Torsional levels of ethyl methyl sulfide

Let φ be the C–C–S–C dihedral angle of ethyl methyl sulfide (SMILES CCSC). In cm⁻¹, on 2π-periodic functions,

H = −(d/dφ)F(d/dφ) + V, F = 1.31 + 0.2 cos φ + 0.11 cos 2φ,
V = 454 + 247 cos φ + 218 cos 2φ + 446 cos 3φ + 23 cos 4φ + 21 cos 5φ + 19 cos 6φ.

V was fitted to MP2/def2-TZVP energies along a relaxed scan (rms error 6 cm⁻¹), and F to the inverse reduced moment of inertia; the rounded numbers define H. Let E₀ < E₁ < … be the levels whose states are even in φ. Bound the ground level E₀ and the spacings above it, and find what they prove about the shape of ethyl methyl sulfide. All claims are about this model, not about experiment.

Bounds, including derived ones, the tabulated min U and any figure marked "at least", are rounded outwards (lower ones down, upper ones up). Percentages come from the printed numbers.

Between 0° and 180°, V peaks at 0° (1428.0) and 123° (668.6). The well at 67° has V = 15.047 and V″ = 3284.16, so its harmonic quantum is √(2·1.31158·3284.16) = 92.816 and its harmonic ground level 61.455. The well at 180° has V = 0.000 and V″ = 2862.00, so its harmonic quantum is √(2·1.22000·2862.00) = 83.566 and its harmonic ground level 41.783.

For any S(φ), Barta's inequality with exp S gives E₀ ≥ min U, where U = V − (FS′)′ − FS′². A cosine series S makes U a polynomial in cos φ, whose minimum is checked by Sturm's theorem.

S = −3 cos φ gives U ≈ 448.4 + 242.8 cos φ + 222.8 cos 2φ + 446.0 cos 3φ + 23.2 cos 4φ + 21.0 cos 5φ + 19.0 cos 6φ, with the minima 4.5 at 67° and 3.7 at 180°.

S = −2.3 cos φ + 1.3 cos 2φ gives a U with the minima 9.1 at 67° and 9.2 at 180°.

S = −5.2 cos φ + 0.73 cos 2φ − 2.8 cos 3φ gives a U with the minima 40.10 at 67° and 40.03 at 173°.

cosines in S | best min U found | distance to the upper bound 41.252952, relative to the zero-point energy 41.3 | time
1 | 3.6 | 91% | 90 ms
2 | 9.1 | 78% | 90 ms
3 | 40.0 | 3.0% | 100 ms
4 | 41.238 | 0.036% | 300 ms
6 | 41.25232 | 0.0015% | 400 ms

Excited levels need another argument. Keep cos mφ for m ≤ M. Within the omitted waves H ≥ 1.15m², and only the first 6 of them couple back, so a finite matrix bounds every level from below. That floor passes E₁ only from m ≈ √(61.25/1.15) = 7.3. The upper ends are Ritz values, and the results after this table use M = 30.

M | E₀ | E₁ | time
6 | [−125, 66] | [−35, 92] | 8 ms
12 | [4, 43] | [40, 63] | 10 ms
18 | [41.245, 41.259] | [61.234, 61.263] | 20 ms
24 | [41.252948, 41.252956] | [61.252339, 61.252346] | 30 ms
30 | [41.252951, 41.252952] | [61.252341, 61.252342] | 30 ms

In this table Barta's bound with 4 cosines is passed at M = 18. The lowest harmonic level, 41.783, is too high by at least 0.53.

With E₁ in [61.252341, 61.252342], the spacing E₁ − E₀ is 19.999 to 20.000. The same truncation works in the other sector, where the bounds are subtracted before rounding. Among sin mφ, the lowest level is 19.999 to 20.000 above E₀. E₀ is about 627.3 below the lowest peak, at 123°.

Which levels belong to the well at 67°? A Ritz vector's residual, over the certified distance to the neighbouring levels, bounds the error in any probability (Davis–Kahan), here by 6×10⁻⁵. The weights from 0° to 123°, with its symmetric images, are:

level | energy | weight
E₀ | [41.252951, 41.252952] | ≤ 0.001
E₁ | [61.252341, 61.252342] | ≥ 0.999

So E₁ is the first of these levels to lie mostly in that range, and it is below the well's rim, 668.6. That conformer of ethyl methyl sulfide is 19.999 to 20.000 cm⁻¹ above the ground level. Against the well at 180°, the minima alone would say 15.05, and the harmonic levels 19.67.

Gaps and ratios use the printed bounds unless stated. Intermediate decimals and uncertified values are each rounded from full precision, but the harmonic levels and the differences between wells use the printed ones.